Free energy of the spin-½ XY antiferromagnet on the prismatic pentagonal lattice at T = 4

The infinite prismatic pentagonal lattice has sites A, B and C in each cell (x,y). The bonds are A–B, A–B(−1,0), A–C(0,−1), B–C, C–C(1,0) and their translates, where a bare letter means cell 0. Each site has Pauli matrices X, Y, Z, and H is the sum of XᵢXⱼ + YᵢYⱼ over bonds. Bound f = −T ln tr e^(−H/T) per site.

Bounds are rounded outwards (lower ones down, upper ones up). Gaps and their scale Δ come from the printed numbers, and Δ is rounded up.

Cover the lattice with copies of a tile of N sites. The product of their Gibbs states gives Nf ≤ −T ln tr e^(−H_tile/T) + ⟨cut bonds⟩ (Gibbs–Bogoliubov). For a lower bound, put bonds related by H's symmetries in one class, and divide each coupling in the tile by the share of its class that the tiles keep. H is then the mean of that tiling's symmetric images, and as f is concave in H, Nf is at least the scaled tile's free energy.

The tile 1 = A, 2 = B, 3 = C has these levels, with Sᶻ = ΣZᵢ/2.
Sᶻ = ±1/2: on ↑↑↓, ↑↓↑, ↓↑↑, [0, 2, 0; 2, 0, 2; 0, 2, 0] gives −2√2, 0, 2√2
Sᶻ = ±3/2: 0
The trace is 2e^(0.7071) + 4 + 2e^(−0.707) ≈ 9.042, and the cut bonds average zero, so f ≤ −2.9358. It lacks a class of bond, and so gives no lower bound.

These are the bounds from the most compact tiles found, with times that leave out that search.
N | bonds kept | f ≥ | f ≤ | time
3 | 2 of 5 | – | −2.9358 | <0.01 s
6 | 6 of 10 | −3.4200 | −3.0133 | 0.02 s
9 | 10 of 15 | −3.3422 | −3.0388 | 0.05 s
12 | 14 of 20 | −3.3212 | −3.0515 | 2 s

Now order the sites by y, then x, then letter. Give each a shield, a few earlier sites, and let h be its bonds to earlier sites. By strong subadditivity, f is at least the mean over sites of ⟨h⟩ − T[S(site and shield) − S(shield)]. Each term alone is at least −T ln λmax(R), where R is e^(−h/T) traced over the site.
A has the earlier neighbours B(−1,0), C(0,−1), and R has eigenvalues 2.000, 2.261 (×2), 2.521. Its shield then grows by C(−1,0), C(1,−1), C(2,−1).
B has the earlier neighbour A, and R = 2.128. Its shield then grows by C(−1,0), C(1,−1), C(2,−1), C(3,−1).
C has the earlier neighbours B, C(−1,0), and R has eigenvalues 2.000, 2.261 (×2), 2.521. Its shield then grows by C(2,−1), C(1,−1), C(3,−1).
So −(4/3) ln(2.521 × 2.128 × 2.521) gives f ≥ −3.48. The Markov entropy decomposition instead minimizes that mean over density matrices that agree wherever their images under H's symmetries overlap, with shields grown to k sites. Its gap to the best tiling's f ≤ −3.0515 is given relative to Δ = 0.402, the most that the best lower bound lets f lie below −T ln 2.
k | unknown averages | f ≥ | gap/Δ | time
1 | 10 | −3.3099 | 64% | 0.2 s
2 | 10 | −3.1983 | 37% | 0.1 s
3 | 47 | −3.1764 | 31% | 0.2 s
4 | 146 | −3.1744 | 31% | 0.4 s
5 | 659 | −3.1743 | 31% | 2 s

These are some uncertified averages in the density matrices that attain those bounds.
average | k = 1 | k = 2 | k = 5
⟨XX⟩ on A, B | −0.303 | −0.250 | −0.234
⟨XX⟩ on A, C(0,−1) | −0.316 | −0.253 | −0.230
⟨XX⟩ on C, C(1,0) | −0.318 | −0.212 | −0.230
⟨XX⟩ on B(−1,0), C(0,−1) | 0.576 | 0.322 | 0.042
⟨XX⟩ on B, C(−1,0) | 0.581 | −0.032 | 0.041

For comparison, the high-temperature series −T ln 2 − (5/3)T⁻¹ + (29/18)T⁻³ is no bound. It is set beside the bounds on f here.
T | k = 4 ≥ | tiles ≤ | series
16 | −11.195 | −11.163 | −11.194
8 | −5.752 | −5.689 | −5.750
4 | −3.175 | −3.051 | −3.164
2 | −2.108 | −1.882 | −2.018
1 | −1.799 | −1.441 | −0.749